Young-diagram inequalities for the SU(4) ladder with alternating rungs

For each n ∈ ℤ, the sites aₙ, bₙ, cₙ and dₙ have four states (colours), P swaps two sites, and

H = Σₙ [4 [P(aₙ, cₙ) + P(bₙ, dₙ) + P(cₙ, aₙ₊₁) + P(dₙ, bₙ₊₁)] + P(aₙ, bₙ) + 8 P(cₙ, dₙ)].

Bound the ground-state energy per cell, e, in exact rationals.

Bounds are rounded outwards (lower ones down, upper ones up), but values after ≈ are rounded to the nearest. The gap and percentages come from the printed bounds.

Averaged over n, let x = ⟨P(aₙ, cₙ) + P(bₙ, dₙ) + P(cₙ, aₙ₊₁) + P(dₙ, bₙ₊₁)⟩/4, y = ⟨P(aₙ, bₙ)⟩ and z = ⟨P(cₙ, dₙ)⟩, so that e = 16x + y + 8z. A block here is two groups of sites, with one coupling inside each and one between them. The sum P(A) of all swaps in a group equals Σ(column − row) over the boxes of its Young diagram, which has at most four rows and is written by row lengths. The swaps across are P(A; B) = P(A ∪ B) − P(A) − P(B), and α⊗β → γ gives the diagrams of A, B and A ∪ B. A block's lowest level, averaged over its images under the lattice's symmetries, is a linear inequality on the means, and a linear program combines these.

Single bonds give x ≥ −1, y ≥ −1 and z ≥ −1, so e ≥ −16 − 1 − 8 = −25. Such blocks of three, four, five or six gain nothing in x, y and z alone.

Bring in the uncoupled p = ⟨P(aₙ, dₙ) + P(bₙ, cₙ) + P(cₙ, bₙ₊₁) + P(dₙ, aₙ₊₁)⟩/4, which must cancel in the end:
- 2P(b₁, c₁; a₁) − P(b₁, c₁) is least for [11]⊗[1] → [111], at 2(−3 + 1) − (−1) = −3, tied with [2]⊗[1] → [21], so 2x + 2y − p ≥ −3.
- 2P(b₁, c₁; d₁) − P(b₁, c₁) is least for [11]⊗[1] → [111], at 2(−3 + 1) − (−1) = −3, tied with [2]⊗[1] → [21], so 2x + 2z − p ≥ −3.
- P(a₁, b₁, a₂, b₂; c₁, d₁) is least for [211]⊗[2] → [2211], at −5 + 2 − 1 = −4, tied with [22]⊗[11] → [2211], [22]⊗[2] → [222] and [31]⊗[11] → [3111], so x + p ≥ −1.
Then e = (5/2)x + (1/2)(2x + 2y − p) + 4(2x + 2z − p) + (9/2)(x + p) ≥ −5/2 − 3/2 − 12 − 9/2 = −41/2 = −20.5. An optimal point is x = −1, y = −1/2, z = −1/2, p = 0.

Bring in the uncoupled q = ⟨P(aₙ, aₙ₊₁) + P(bₙ, bₙ₊₁)⟩/2, which must cancel in the end:
- 2P(b₁, c₁, a₂; a₁, d₁) − P(a₁, d₁) is least for [111]⊗[2] → [2111], at 2(−5 + 3 − 1) − 1 = −7, tied with [21]⊗[11] → [2111] and [21]⊗[2] → [221], so 4x + 2y + 2z + p + 2q ≥ −7.
- 3P(a₁, d₁, a₂; c₁) − P(a₁, d₁, a₂) is least for [111]⊗[1] → [1111], at 3(−6 + 3) − (−3) = −6, tied with [21]⊗[1] → [211] and [3]⊗[1] → [31], so 6x + 3z − 2p − q ≥ −6.
- P(a₁, a₂) is ±1, so q ≥ −1.
Then e = (1/2)(4x + 2y + 2z + p + 2q) + (25/14)(2x + 2z − p) + (8/7)(6x + 3z − 2p − q) + (25/7)(x + p) + (1/7)q ≥ −7/2 − 75/14 − 48/7 − 25/7 − 1/7 = −136/7 ≈ −19.4286. An optimal point is x = −6/7, y = 0, z = −5/7, p = −1/7, q = −1.

All two-group blocks of up to six among seven consecutive sites (ordered a₁, b₁, c₁, d₁, a₂, …), with 10 unknowns, give e ≥ −97/5 = −19.4 from 6 inequalities, a separate certificate that is not printed. The uncoupled p and q were picked with hindsight, by trying subsets of the means in this program's certificate.

From above, take products of antisymmetrized blocks. A swap is −1 inside one, and between blocks its mean is the chance of equal colours. Periods of 1, 2 and 3 cells were searched.
- Single sites, repeated every cell: give colour 1 to a₁, d₁ and colour 2 to b₁, c₁. Then x = 0, y = 0 and z = 0, so e ≤ 0.
- Pairs, repeated every cell: antisymmetrize a₁b₁ in colours {1, 2} and c₁d₁ in colours {3, 4}. Then x = 0, y = −1 and z = −1, so e ≤ −9.
- Up to four sites, repeated every cell: antisymmetrize a₁b₁c₁d₁ in a singlet. Then x = (−2×1 + 2×1/4)/4 = −3/8, y = −1 and z = −1, so e ≤ −15.

Numerically, weighted clusters of 8 sites certify e ≥ −18.312 (0.7 s for the best cluster tried), and a matrix-product state of bond dimension 32 certifies e ≤ −16.550 (7 s). The gap between the rational bounds −97/5 (from all two-group blocks) and −15 is 4.40, about 19% of the best upper bound's depth below the infinite-temperature energy of 6.25.

The matrix-product state has x = −0.539, y = −0.846, z = −0.884, p = −0.240 and q = 0.134 (uncertified).